Three bosons on a ring with two barriers

Three bosons (ħ = m = 1) move in the continuum on a ring of circumference 12, with −6 ≤ x ≤ 6, in the potential v(x) = 0.5χ[−1.5, −0.5] + 0.2χ[0.5, 1.5], where χ is 1 on its interval and 0 elsewhere. They have the Rydberg-dressed repulsion w(r) = 0.5/[1 + r⁶] along the chord r = (12/π)|sin(πΔx/12)|. E is the lowest level without flux. What does a flux Φ of half a quantum do?

Bounds, including those on one-particle levels, are rounded outwards (lower ones down, upper ones up). Gaps come from the printed numbers.

The lowest one-particle levels are:
Φ | orbital | free wavenumber | energy to first order in v | certified at least
0 | 1 | 0 | 0 + 0.0583 | 0.0299
0 | 2, 3 | ±(1/6)π | 0.1371 + 0.0583 ± 0.0347 | 0.1563, 0.2333
0 | 4, 5 | ±(1/3)π | 0.5483 + 0.0583 ± 0.0300 | 0.5805, 0.6332
½ | 1, 2 | ±(1/12)π | 0.0343 + 0.0583 ± 0.0514 | 0.0395, 0.1125
Dropping w gives E ≥ 3 × 0.0299 = 0.0897.

A preliminary trial state gives E ≤ 0.31. Bazley's inequality w ≥ P[P(w + c)⁻¹P]⁻¹P − c holds for any projection P and shift c > 0. If P keeps the orbital products with energy under the cutoff 0.31 + 3c, all others stay at or above 0.31, and a finite matrix gives the bound. Projected singly, the pairs in the orbitals (1,1,1), even or odd under exchange, would trade means for harmonic means:
pair | number | ⟨w⟩ | 1/⟨1/(w + 0.1)⟩ − 0.1
(1,1) even | 3 | 0.118 | 0.036
First order is about 0.0897 + 3 × 0.118 ≈ 0.444. The cutoff 0.61 keeps eight states and gives 0.220. The best trial state's main configurations in the first eight orbitals have these uncertified weights.
orbitals | energy | in that matrix's lowest state | in the best trial state
(1,1,1) | 3 × 0.0299 = 0.0897 | 0.8947 | 0.7448
(1,1,3) | 2 × 0.0299 + 0.2333 = 0.2931 | 0.0497 | 0.1323
(1,2,2) | 0.0299 + 2 × 0.1563 = 0.3425 | 0.0459 | 0.0835
(1,3,3) | 0.0299 + 2 × 0.2333 = 0.4965 | 0.0091 | 0.0135
(1,4,4) | 0.0299 + 2 × 0.5805 = 1.1909 | left out | 0.0040
(2,3,4) | 0.1563 + 0.2333 + 0.5805 = 0.9701 | left out | 0.0034
(1,5,5) | 0.0299 + 2 × 0.6332 = 1.2963 | left out | 0.0032
all others | – | 0.0006 | 0.0153

Rayleigh–Ritz gives upper bounds, and gaps are relative to w's effect, 0.211.
c | cutoff | states | lower | upper | gap | time
0.1 | 0.61 | 8 | 0.22 | 0.33 | 52% | 40 ms
0.3 | 1.21 | 23 | 0.275 | 0.310 | 17% | 40 ms
0.7 | 2.41 | 61 | 0.2944 | 0.3031 | 4.1% | 50 ms
1.5 | 4.81 | 177 | 0.30024 | 0.30088 | 0.30% | 60 ms
3 | 9.31 | 462 | 0.30057 | 0.30083 | 0.12% | 0.14 s
7 | 21.31 | 1528 | 0.300749 | 0.300793 | 0.021% | 1.6 s
At the fixed cutoff 9.31, c = 0.15 gives 0.29903, c = 1.5 gives 0.30037, c = 3 gives 0.30057 and c = 3.3 gives only the omitted states' 9.31 − 3 × 3.3 = −0.59. Altogether 0.300749 ≤ E ≤ 0.300793.

The same method encloses the other state.
state | bound without w | main orbitals and weight | lower | upper | minus E
lowest level at Φ = ½ | 0.1185 | (1,1,1), 61% | 0.367194 | 0.367237 | [0.066401, 0.066488]
The flux raises the ground state by between 0.066401 and 0.066488.

Other repulsions give:
w | ground state at Φ = 0 | at Φ = ½ | shift
0.05/[1 + r⁶] | [0.12273, 0.12274] | [0.15764, 0.15765] | [0.03490, 0.03492]
0.125/[1 + r⁶] | [0.16465, 0.16469] | [0.20790, 0.20794] | [0.04321, 0.04329]
0.25/[1 + r⁶] | [0.22040, 0.22049] | [0.27446, 0.27458] | [0.05397, 0.05418]
0.75/[1 + r⁶] | [0.35657, 0.35703] | [0.42853, 0.42902] | [0.07150, 0.07245]